Contact forces on a line: energy bounds for ABCD with masses 3 : 2 : 1 : 1

Particles on a continuous line, at zero total momentum, have H = Σpᵢ²/2mᵢ − Σgᵢⱼ δ(xᵢ − xⱼ), with ħ = 1, masses m_A = 3, m_B = 2, m_C = 1 and m_D = 1, and couplings g_AB = 3, g_AC = 3, g_AD = 3, g_BC = 1, g_BD = 1 and g_CD = 3. Bound the bottom E of the spectrum of ABCD, and test its stability.

Bounds given as decimals are rounded outwards (lower ones down, upper ones up), and decimal values of ε down. Percentages come from the printed numbers.

Pairs. If the kinetic energy is shared out as Σaᵢⱼpᵢⱼ², with pᵢⱼ conjugate to xᵢ − xⱼ, each attractive pair contributes at least −g²/4a. With μ the reduced mass, the naive a = 1/(6μ) drops the pairs' overall motion, and Hall and Post's a = (mᵢ + mⱼ)/(2μΣm) does not. Their optimized version also mixes spectators' momenta into each pᵢⱼ (particles are numbered alphabetically). Percentages are gaps to the best upper bound, relative to its size.
The attractive pairs AB, AC, AD, BC, BD and CD get a = (5/36, 2/9, 2/9, 1/4, 1/4, 1/3) and E ≥ −81/5 − 81/8 − 81/8 − 1 − 1 − 27/4 = −226/5 (106%), or a = (25/84, 8/21, 8/21, 9/28, 9/28, 2/7) and E ≥ −189/25 − 189/32 − 189/32 − 7/9 − 7/9 − 63/8 ≥ −28.81 (31%). With p₁₂ = (p₁ − p₂)/2 + (1/5)(p₃ + p₄), p₁₃ = (p₁ − p₃)/2 + (3/10)p₂ + (1/5)p₄, p₁₄ = (p₁ − p₄)/2 + (3/10)p₂ + (1/5)p₃, p₂₃ = (p₂ − p₃)/2 + (5/38)p₁ + (1/19)p₄, p₂₄ = (p₂ − p₄)/2 + (5/38)p₁ + (1/19)p₃ and p₃₄ = (p₃ − p₄)/2, the shares can be a = (0.3405, 0.4090, 0.4090, 0.1598, 0.1598, 0.5014), rounded down, and E ≥ −25.23 (15%).

Orderings. Cut space into the orderings of the particles, and split each contact's g into shares y and y′ for the two orderings that meet there. In one ordering, give the particles numbers u that step up by y from left to right. Completing the squares |∂ᵢΨ + 2mᵢuᵢΨ|², with Σmu shifted to 0, absorbs those shares and leaves the energy ε = −2[Σmu² − (Σmu)²/Σm], so E ≥ min ε. One choice is y = g/2. Another is Barta's, 2mᵢuᵢ = −∂ᵢ ln ψ for ψ = exp(−Σκᵢⱼ|xᵢ − xⱼ|) with κ = μg, and then ε is ψ's local energy. Mirror images are counted together.
Here κ = 18/5 (AB), 9/4 (AC), 9/4 (AD), 2/3 (BC), 2/3 (BD) and 3/2 (CD).
ordering | ε for y = g/2 | 2mu from ψ | its ε
ABCD | −146/7 | −81/10, 34/15, 17/12, 53/12 | −22.98
ABDC | −146/7 | −81/10, 34/15, 17/12, 53/12 | −22.98
ACBD | −103/7 | −81/10, 1/12, 18/5, 53/12 | −23.94
ACDB | −236/7 | −81/10, 1/12, 37/12, 74/15 | −21.78
ADBC | −103/7 | −81/10, 1/12, 18/5, 53/12 | −23.94
ADCB | −236/7 | −81/10, 1/12, 37/12, 74/15 | −21.78
BACD | −216/7 | −74/15, −9/10, 17/12, 53/12 | −16.98
BADC | −216/7 | −74/15, −9/10, 17/12, 53/12 | −16.98
BCAD | −143/7 | −74/15, −37/12, 18/5, 53/12 | −22.76
BDAC | −143/7 | −74/15, −37/12, 18/5, 53/12 | −22.76
CABD | −18 | −53/12, −18/5, 18/5, 53/12 | −24.91
CBAD | −18 | −53/12, −18/5, 18/5, 53/12 | −24.91
Halving is limited by ACDB, where u = (0, 3/2, 3, 7/2) and E ≥ −2[143/4 − (23/2)²/7] = −236/7 (54%). Barta's choice is limited by CABD, and gives E ≥ −24.91 (14%).

Best shares. Maximizing min ε, with y + y′ ≥ g at each contact, is a convex problem, whose solution is rounded here. The last column compares its multipliers with the orderings' probabilities in the best one-term trial state, each rounded so that they add up to 1.
ordering | y | ε | probability
ABCD | 1.726, 0.312, 1.5 | −21.98 | 0.078 / 0.077
ABDC | 1.726, 0.312, 1.5 | −21.98 | 0.078 / 0.077
ACBD | 1.491, 0.688, 1.204 | −21.98 | 0.061 / 0.060
ACDB | 1.339, 1.5, −0.204 | −21.98 | 0.049 / 0.049
ADBC | 1.491, 0.688, 1.204 | −21.98 | 0.061 / 0.060
ADCB | 1.339, 1.5, −0.204 | −21.98 | 0.049 / 0.049
BACD | 1.274, 1.095, 1.5 | −21.99 | 0.105 / 0.116
BADC | 1.274, 1.095, 1.5 | −21.99 | 0.105 / 0.116
BCAD | −0.06, 1.905, 1.661 | −21.98 | 0.090 / 0.090
BDAC | −0.06, 1.905, 1.661 | −21.98 | 0.090 / 0.090
CABD | 1.509, 1.5, 1.06 | −21.98 | 0.117 / 0.108
CBAD | 1.06, 1.5, 1.509 | −21.98 | 0.117 / 0.108
So E ≥ −21.99, and with six decimals in y, E ≥ −21.976 (0.24%, 0.1 s).

Upper bounds. The state exp(−Σ c × gap between neighbours) is continuous if each rate c depends only on the two groups that the gap separates, and an ordering then has weight Π1/c, as does its mirror image.
Barta's ψ has c = 81/10 (A|BCD), 74/15 (B|ACD), 53/12 (C|ABD), 53/12 (D|ABC), 35/6 (AB|CD), 481/60 (AC|BD) and 481/60 (AD|BC), and the weighted mean of its unrounded ε gives E ≤ −21.81. Rates (8, 5.3, 4.4, 4.4, 6.1, 7.9, 7.9) give −21.880, and a sum of six such terms gives −21.924 (4.4 s).

Result. The same method bounds the fragments, whose energies are the break-up thresholds. For the whole cluster, −21.976 ≤ E ≤ −21.924. The thresholds obey E(ACD) ≥ −12.014, E(ABC) ≥ −10.675, E(ABD) ≥ −10.675 and E(CD) + E(AB) ≥ −7.650, and the rest are no lower than the last, so ABCD is stable by at least 9.9.